Two qubits with Heisenberg exchange, and one mode with anisotropic coupling

With Pauli matrices X, Y, Z and an untruncated oscillator a, in units of a's quantum,
H = 0.25(Z₁ + Z₂) + 0.25(X₁X₂ + Y₁Y₂ + Z₁Z₂) + a†a + [(0.5X₂ + 0.25iY₂)a† + h.c.].
Bound the ground energy E from below, by sums of squares and by constraints on the ground state's moments.

Bounds are rounded outwards (lower ones down, upper ones up). Gaps and percentages come from the printed numbers.

H is real and commutes with Z₁Z₂(−1)^(a†a). A Ritz state with up to 6 quanta gives E ≤ −0.89383422, which is S ≈ 0.144 below the uncoupled level at −0.750. Dropping the square A†A with A = 0.5X₂ + 0.25iY₂ + a leaves −0.3125 + 0.25Z₁ + 0.5Z₂ + 0.25(X₁X₂ + Y₁Y₂ + Z₁Z₂), so E ≥ −1.1216, a gap of 1.6 S.

Any other squares A†A may be dropped too, if what remains acts on the qubits alone. Letting A combine a, a† and qubit operators of the same symmetry gives −0.9047, closing 95% of that gap. Further terms in A, the best pair first, with the runners-up in brackets:
Z₁Z₂a and Z₁Z₂a†: −0.89468, 99.6% closed (in their place, the pair with Y₁Y₂a would reach about −0.89498 and that with Z₂a −0.89879).

Pruned and rounded, such a certificate is H = R + Σ Qᵢⱼvᵢ†vⱼ, with Q positive semidefinite and given by its lower triangle:
v = (X₂, iY₂, X₁Z₂, iY₁Z₂, iZ₁Y₂, a, a†),
Q = [0.384; −0.136, 0.177; −0.132, 0.151, 0.132; 0.144, −0.084, −0.076, 0.063; −0.103, 0.06, 0.055, −0.045, 0.033; 0.364, 0.141, 0.097, 0.067, −0.048, 0.921; 0.136, −0.109, −0.097, 0.067, −0.048, 0, 0.079].
Expanding reproduces H's terms with oscillators, here up to adjoints:
X₂a: 0.364 + 0.136 = 0.5
iY₂a: −0.141 − 0.109 = −0.25
a†a: 0.921 + 0.079 = 1
X₁Z₂a: 0.097 − 0.097 = 0
iY₁Z₂a: −0.067 + 0.067 = 0
iZ₁Y₂a: 0.048 − 0.048 = 0
What remains is R = −0.868 − 0.022(Z₁ + Z₂) + 0.038(X₁X₂ − Y₁Y₂) + 0.044Z₁Z₂, whose lowest eigenvalue gives E ≥ −0.912. This short version closes 92% of the first gap.

Allowing every A that is linear in the oscillator is the same as minimizing ⟨H⟩ over moments of degree 2 with all ⟨A†A⟩ ≥ 0, and gives −0.89383445. An eigenstate also has ⟨[H, O]⟩ = 0.
A ground state has ⟨O†[H, O]⟩ ≥ 0 as well, since O cannot lower its energy. One case limits the fourth moment:
O = a²: ⟨X₂a†²a + 0.5iY₂a†²a + 2a†²a²⟩ ≤ 0.

In the table O runs over the products whose commutator fits the degree, and ⟨Oᵢ†[H, Oⱼ]⟩ is a positive matrix.
constraints | moments | lower bound | gap/S | time
degree 2: squares | 27 | −0.89383445 | 1.6e-6 | 20 ms
and [H, O] | 27 | −0.89383426 | 2.8e-7 | 20 ms
and O†[H, O] | 27 | −0.89383425 | 2.1e-7 | 50 ms
degree 4: squares alone | 65 | −0.89383445 | 1.6e-6 | 30 ms
and O†[H, O] for O = a² | 65 | −0.89383423 | 6.9e-8 | 40 ms
and [H, O] | 65 | −0.89383423 | 6.9e-8 | 50 ms
and O†[H, O] | 65 | −0.89383423* | 6.9e-8 | 90 ms
*Proved, but the solver was too inaccurate to tell whether these constraints give more.
Squares of degree 4 alone gain nothing, as their quartic terms cannot cancel. The solver's residuals are bounded with the ground state's ‖aᵏψ‖ ≤ 0.75ᵏ, which follows from taking those powers for O. Maximizing ⟨H⟩ under the last row's constraints gives E ≤ −0.8938342 with no trial state.

With ⟨H⟩ held below the Ritz bound, the sixth row encloses these moments of the equal mixture of ground states:
moment | first row's optimum (uncertified) | proved
⟨Z₁⟩ | 0.176 | [0.1758, 0.1759]
⟨Z₂⟩ | −0.121 | [−0.1211, −0.1210]
⟨X₁X₂⟩ | −0.981 | [−0.9814, −0.9813]
⟨Y₁Y₂⟩ | −0.863 | [−0.8631, −0.8630]
⟨Z₁Z₂⟩ | −0.870 | [−0.8697, −0.8696]
⟨X₂a⟩ | −0.273 | [−0.2728, −0.2727]
⟨iY₂a⟩ | 0.070 | [0.0704, 0.0705]
⟨a²⟩ | 0.119 | [0.1187, 0.1188]
⟨a†a⟩ | 0.079 | [0.0789, 0.0790]